A local average in the hard-core lattice gas on the ruby lattice

The infinite ruby lattice has sites A to F in each cell (x,y). The bonds are A–B, A–C, A–D(−1,0), A–E(0,−1), B–C, B–D, B–F(0,−1), C–E, C–F(−1,0), D–E, D–F, E–F and their translates, where a bare letter means cell 0. Each site holds n = 0 or 1 particles. The Boltzmann weight has a factor (1 − nᵢnⱼ) for each bond and (3/2)^nᵢ for each site. Bound ⟨nᵢ⟩ on site F, averaged over the lattice's symmetries, in any periodic Gibbs state.

Bounds are rounded outwards (lower ones down, upper ones up), and the gaps between them come from the printed numbers.

Averaging over lattice symmetries keeps a state Gibbs. In a Gibbs state any finite set of free sites has Boltzmann probabilities given its boundary (the Dobrushin–Lanford–Ruelle equations), but the boundary's distribution is unknown. So any quantity's average lies between its least and greatest conditional mean, and terms that average to zero by symmetry may be added to it first. The tables give these conditional means, with one boundary state for each distinct row of means, and in each ⟨X⟩ is the wanted average. Boundary states that break an exclusion, or leave the free sites no allowed state, cannot occur and are left out.

Let site 0 = A be free, with the boundary 1 = B, 2 = C, 3 = D(−1,0), 4 = E(0,−1). Take X = n₀, Y = (n₁ + n₂ + n₃ + n₄)/4 and V = (n₃ + n₄)/2. By symmetry ⟨X⟩ = ⟨Y⟩ and ⟨X⟩ = ⟨V⟩.
boundary | odds 0:1 | X | Y | V | X − (12/17)(X − Y) | X − (12/11)(X − Y) + (6/11)(X − V)
0000 | 2:3 | 3/5 | 0 | 0 | 3/17 | 3/11
0001 | 1:0 | 0 | 1/4 | 1/2 | 3/17 | 0
0011 | 1:0 | 0 | 1/2 | 1 | 0.353 | 0
0100 | 1:0 | 0 | 1/4 | 0 | 3/17 | 3/11
0101 | 1:0 | 0 | 1/2 | 1/2 | 0.353 | 3/11
0111 | 1:0 | 0 | 3/4 | 1 | 0.529 | 3/11
X − (12/17)(X − Y) is least at 0000, 0001 and 0100, so ⟨X⟩ ≥ 3/17. X − (12/11)(X − Y) + (6/11)(X − V) is greatest at 0000, 0100 and two other rows, so ⟨X⟩ ≤ 3/11.

Let sites 0 = A and 1 = B be free, with the boundary 2 = C, 3 = D(−1,0), 4 = E(0,−1), 5 = D, 6 = F(0,−1). Take X = (n₀ + n₁)/2, Y = (n₂ + n₃ + n₄ + n₅ + n₆)/5, V = n₂ and W = (n₃ + n₅)/2. By symmetry ⟨X⟩ = ⟨Y⟩, ⟨X⟩ = ⟨V⟩ and ⟨V⟩ = ⟨W⟩.
boundary | odds 00:01:10 | X | Y | V | W | X − (4/9)(X − Y) − (2/23)(X − V) | X − (7/27)(X − Y) − (2/39)(X − V) + (3/29)(V − W)
00000 | 2:3:3 | 3/8 | 0 | 0 | 0 | 97/552 | 0.2585
00001 | 2:0:3 | 3/10 | 1/5 | 0 | 0 | 0.229 | 0.2587
00010 | 2:0:3 | 3/10 | 1/5 | 0 | 1/2 | 0.229 | 0.207
00011 | 2:0:3 | 3/10 | 2/5 | 0 | 1/2 | 0.318 | 0.25882
00110 | 1:0:0 | 0 | 2/5 | 0 | 1/2 | 0.178 | 0.052
01010 | 1:0:0 | 0 | 2/5 | 0 | 1 | 0.178 | 0.0003
01011 | 1:0:0 | 0 | 3/5 | 0 | 1 | 0.267 | 0.052
10000 | 1:0:0 | 0 | 1/5 | 1 | 0 | 0.176 | 0.207
10001 | 1:0:0 | 0 | 2/5 | 1 | 0 | 0.265 | 0.258
10010 | 1:0:0 | 0 | 2/5 | 1 | 1/2 | 0.265 | 0.207
10011 | 1:0:0 | 0 | 3/5 | 1 | 1/2 | 0.354 | 0.2586
11010 | 1:0:0 | 0 | 3/5 | 1 | 1 | 0.354 | 0.207
11011 | 1:0:0 | 0 | 4/5 | 1 | 1 | 0.443 | 0.2587
X − (4/9)(X − Y) − (2/23)(X − V) is least at 00000, so ⟨X⟩ ≥ 97/552. X − (7/27)(X − Y) − (2/39)(X − V) + (3/29)(V − W) is greatest at 00011, so ⟨X⟩ ≤ 0.2589.

Let sites 0 = E(0,−1), 1 = A and 2 = B be free, with the boundary 3 = C(0,−1), 4 = D(0,−1), 5 = F(0,−1), 6 = C, 7 = D(−1,0), 8 = D. Take X = n₀, Y = (n₁ + n₂ + n₃ + n₄ + n₅ + n₆ + n₇ + n₈)/8, V = n₁ and W = n₈. By symmetry ⟨X⟩ = ⟨Y⟩, ⟨X⟩ = ⟨V⟩ and ⟨X⟩ = ⟨W⟩.
boundary | odds 000:001:010:100:101 | X | Y | V | W | X − (25/33)(X − Y) − (1/16)(X − V) + (3/58)(X − W) | X − (11/45)(X − Y) − (14/37)(X − V) + (1/33)(X − W)
000000 | 4:6:6:6:9 | 15/31 | 21/248 | 6/31 | 0 | 0.1883 | 0.291
000001 | 2:0:3:3:0 | 3/8 | 11/64 | 3/8 | 1 | 0.189 | 0.306
000010 | 4:6:0:6:9 | 3/5 | 1/5 | 0 | 0 | 0.291 | 0.293
000011 | 2:0:0:3:0 | 3/5 | 1/4 | 0 | 1 | 0.277 | 0.275
000100 | 2:0:0:3:0 | 3/5 | 1/8 | 0 | 0 | 0.234 | 0.275
000110 | 2:0:0:3:0 | 3/5 | 1/4 | 0 | 0 | 0.328 | 0.306
000111 | 2:0:0:3:0 | 3/5 | 3/8 | 0 | 1 | 0.371 | 0.306
001000 | 2:0:3:0:0 | 0 | 1/5 | 3/5 | 0 | 0.189 | 0.276
001001 | 2:0:3:0:0 | 0 | 13/40 | 3/5 | 1 | 0.232 | 0.276
001010 | 1:0:0:0:0 | 0 | 1/4 | 0 | 0 | 0.189 | 0.061
001011 | 1:0:0:0:0 | 0 | 3/8 | 0 | 1 | 0.232 | 0.061
001110 | 1:0:0:0:0 | 0 | 3/8 | 0 | 0 | 0.284 | 0.092
001111 | 1:0:0:0:0 | 0 | 1/2 | 0 | 1 | 0.327 | 0.092
010000 | 2:3:3:0:0 | 0 | 7/32 | 3/8 | 0 | 0.189 | 0.195
010010 | 2:3:0:0:0 | 0 | 13/40 | 0 | 0 | 0.246 | 0.079
101000 | 2:0:3:0:0 | 0 | 13/40 | 3/5 | 0 | 0.284 | 0.306
101001 | 2:0:3:0:0 | 0 | 9/20 | 3/5 | 1 | 0.327 | 0.30672
101110 | 1:0:0:0:0 | 0 | 1/2 | 0 | 0 | 0.379 | 0.122
101111 | 1:0:0:0:0 | 0 | 5/8 | 0 | 1 | 0.422 | 0.122
110000 | 2:3:3:0:0 | 0 | 11/32 | 3/8 | 0 | 0.284 | 0.226
110010 | 2:3:0:0:0 | 0 | 9/20 | 0 | 0 | 0.341 | 0.110
X − (25/33)(X − Y) − (1/16)(X − V) + (3/58)(X − W) is least at 000000, so ⟨X⟩ ≥ 0.1883. X − (11/45)(X − Y) − (14/37)(X − V) + (1/33)(X − W) is greatest at 101001, so ⟨X⟩ ≤ 0.3068.

Using every such identity gives a linear program for the boundary states' probabilities. Each row below adds one set of free sites, which replaces any that it contains. Gaps are relative to |⟨nᵢ⟩|, which is 0.234 at the last row's midpoint.
region added | unknowns | ⟨nᵢ⟩ ≥ | ⟨nᵢ⟩ ≤ | gap | time
each single site | 7 | 0.176 | 0.273 | 41% | <0.01 s
A, B | 14 | 0.176 | 0.256 | 34% | <0.01 s
D(−1,0), A | 32 | 0.176 | 0.249 | 31% | 0.01 s
A, B, C | 25 | 0.176 | 0.248 | 31% | <0.01 s
E(0,−1), A, B | 55 | 0.220 | 0.242 | 9.4% | 0.02 s
E(0,−1), F(0,−1), A, B | 31 | 0.220 | 0.242 | 9.4% | <0.01 s
D(−1,0), F(−1,0), A, B, C | 42 | 0.224 | 0.242 | 7.7% | 0.01 s
D(−1,0), E(−1,0), F(−1,0), A, B, C | 27 | 0.224 | 0.241 | 7.3% | <0.01 s
B(−1,0), C(−1,0), D(−1,0), E(−1,0), F(−1,0), A, C | 127 | 0.2309 | 0.2369 | 2.6% | 0.05 s
B(0,−1), C(0,−1), D(0,−1), E(0,−1), F(0,−1), A(1,−1), A, B | 411 | 0.2313 | 0.2369 | 2.4% | 0.8 s

In row 10, the range is [0.0566, 0.4839] from one region and its own symmetries alone, [0.2267, 0.2407] with identities between single sites and [0.2306, 0.2373] with those between pairs. The largest shifts, in total variation, that each neighbour alone can cause in a site's distribution sum to as much as 4×3/5 = 2.40, so Dobrushin's criterion does not apply. With the weight (3/2)^(nᵢ) changed to w^(nᵢ), row 10 gives [0.2160, 0.2203] at w = 8/7, [0.2212, 0.2259] at w = 5/4, [0.2463, 0.2531] at w = 2 and [0.2651, 0.2733] at w = 3.